Energy bounds for the spin-½ Heisenberg chain with bonds from the substitution A → AB, B → AAAA

An infinite chain has spins Sₙ of length ½ (ħ = 1). A bond of type A adds Sₙ·Sₙ₊₁ to H, and one of type B adds 0.5 Sₙ·Sₙ₊₁. The letters are those of the infinite word that A → AB, B → AAAA generates. Bound the ground-state energy per site, e.

Bounds are rounded outwards (lower ones down, upper ones up). Gaps come from the printed bounds.

The word begins ABAAAAABABABABABAAAAABAA. The letter counts transform by [[1, 4], [1, 0]], with leading eigenvalue (1 + √17)/2, so A and B have frequencies (7 − √17)/4 and (−3 + √17)/4. Counting longer words in the substituted ones gives theirs likewise. Share each term equally among the windows of three spins that hold it. H is the sum of the windows' operators, so e is at least the mean of their lowest levels.

bonds | frequency | operator | lowest level
AA | (5 − √17)/2 | 0.5 S₁·S₂ + 0.5 S₂·S₃ | −0.5
AB | (−3 + √17)/4 | 0.5 S₁·S₂ + 0.25 S₂·S₃ | −(3 + 2√3)/16 ≈ −0.4040
BA | (−3 + √17)/4 | 0.25 S₁·S₂ + 0.5 S₂·S₃ | −(3 + 2√3)/16 ≈ −0.4040

So e ≥ −0.4461.

On four spins equal shares give −0.4711. Shares may depend on the word, if they still add up along the chain. These optimized and rounded ones do better:

bonds | frequency | operator | lowest level
AAA | (15 − 3√17)/8 | 0.25 S₁·S₂ + 0.5 S₂·S₃ + 0.25 S₃·S₄ | −0.5
AAB | (5 − √17)/8 | 0.25 S₁·S₂ + 0.75 S₂·S₃ + 0.25 S₃·S₄ | −(5 + 2√7)/16 ≈ −0.6432
ABA | (−3 + √17)/4 | 0 | 0
BAA | (5 − √17)/8 | 0.25 S₁·S₂ + 0.75 S₂·S₃ + 0.25 S₃·S₄ | −(5 + 2√7)/16 ≈ −0.6432
BAB | (−11 + 3√17)/8 | 0.25 S₁·S₂ + S₂·S₃ + 0.25 S₃·S₄ | −(3 + 2√3)/8 ≈ −0.8080

So e ≥ −0.4438.

On five spins equal shares give −0.4324. These optimized and rounded ones do better:

bonds | frequency | operator | lowest level
AAAA | (5 − √17)/4 | 0.15 S₁·S₂ + 0.35 S₂·S₃ + 0.35 S₃·S₄ + 0.15 S₄·S₅ | −0.4676
AAAB | (5 − √17)/8 | 0.15 S₁·S₂ + 0.4 S₂·S₃ + 0.6 S₃·S₄ + 0.15 S₄·S₅ | −0.6284
AABA | (5 − √17)/8 | 0.1 S₁·S₂ + 0.2 S₂·S₃ + 0.1 S₃·S₄ + 0.05 S₄·S₅ | −0.2143
ABAA | (5 − √17)/8 | 0.05 S₁·S₂ + 0.1 S₂·S₃ + 0.2 S₃·S₄ + 0.1 S₄·S₅ | −0.2143
ABAB | (−11 + 3√17)/8 | 0.05 S₁·S₂ + 0.15 S₂·S₃ + 0.45 S₃·S₄ + 0.1 S₄·S₅ | −0.3917
BAAA | (5 − √17)/8 | 0.15 S₁·S₂ + 0.6 S₂·S₃ + 0.4 S₃·S₄ + 0.15 S₄·S₅ | −0.6284
BABA | (−11 + 3√17)/8 | 0.1 S₁·S₂ + 0.45 S₂·S₃ + 0.15 S₃·S₄ + 0.05 S₄·S₅ | −0.3917

So e ≥ −0.4214.

From above, cut the chain into blocks in symmetrized ground states, so that cut bonds average to zero. For example, open blocks have ground energies −0.750 for A, −0.375 for B, −1.616 for AAA, −1.286 for AAB, −1.526 for ABA and −1.000 for BAB. Optimized cuts give e ≤ −0.37499 for blocks of up to 2 spins, −0.391 for 4, −0.4039 for 6, −0.4052 for 8, −0.4061 for 10, −0.4072 for 12 and −0.4076 for 14. With up to six, the main blocks are AAAAA (65.7% of the spins), ABABA (25.7%) and A (8.6%). After 7 substitutions A and B become blocks of 622 and 984 spins that tile the chain with the frequencies of A and B. On them, matrix-product states of bond dimension 16 have energies of at most −254.38 and −404.96, so the mean energy over the mean length gives e ≤ −0.4099.

In the optimized lower bounds below, each window may pass to the next any operator on their common spins, which can beat the shares printed above. A gap is the distance to −0.4099, as a fraction of |e| ≈ 0.4099.

spins | words | equal shares | gap | optimized | gap | time
3 | 3 | −0.4461 | 8.8% | −0.4461 | 8.8% | 0.07 s
4 | 5 | −0.4711 | 15% | −0.4433 | 8.1% | 0.2 s
5 | 7 | −0.4324 | 5.5% | −0.421 | 2.7% | 0.4 s
6 | 10 | −0.441 | 7.6% | −0.4188 | 2.2% | 0.9 s
7 | 12 | −0.426 | 3.9% | −0.4129 | 0.73% | 2 s
8 | 14 | −0.429 | 4.7% | −0.4128 | 0.71% | 8 s

Hence −0.4128 ≤ e ≤ −0.4099. The lower bound comes from the optimized windows of eight spins in this table, by a separate certificate that is not printed.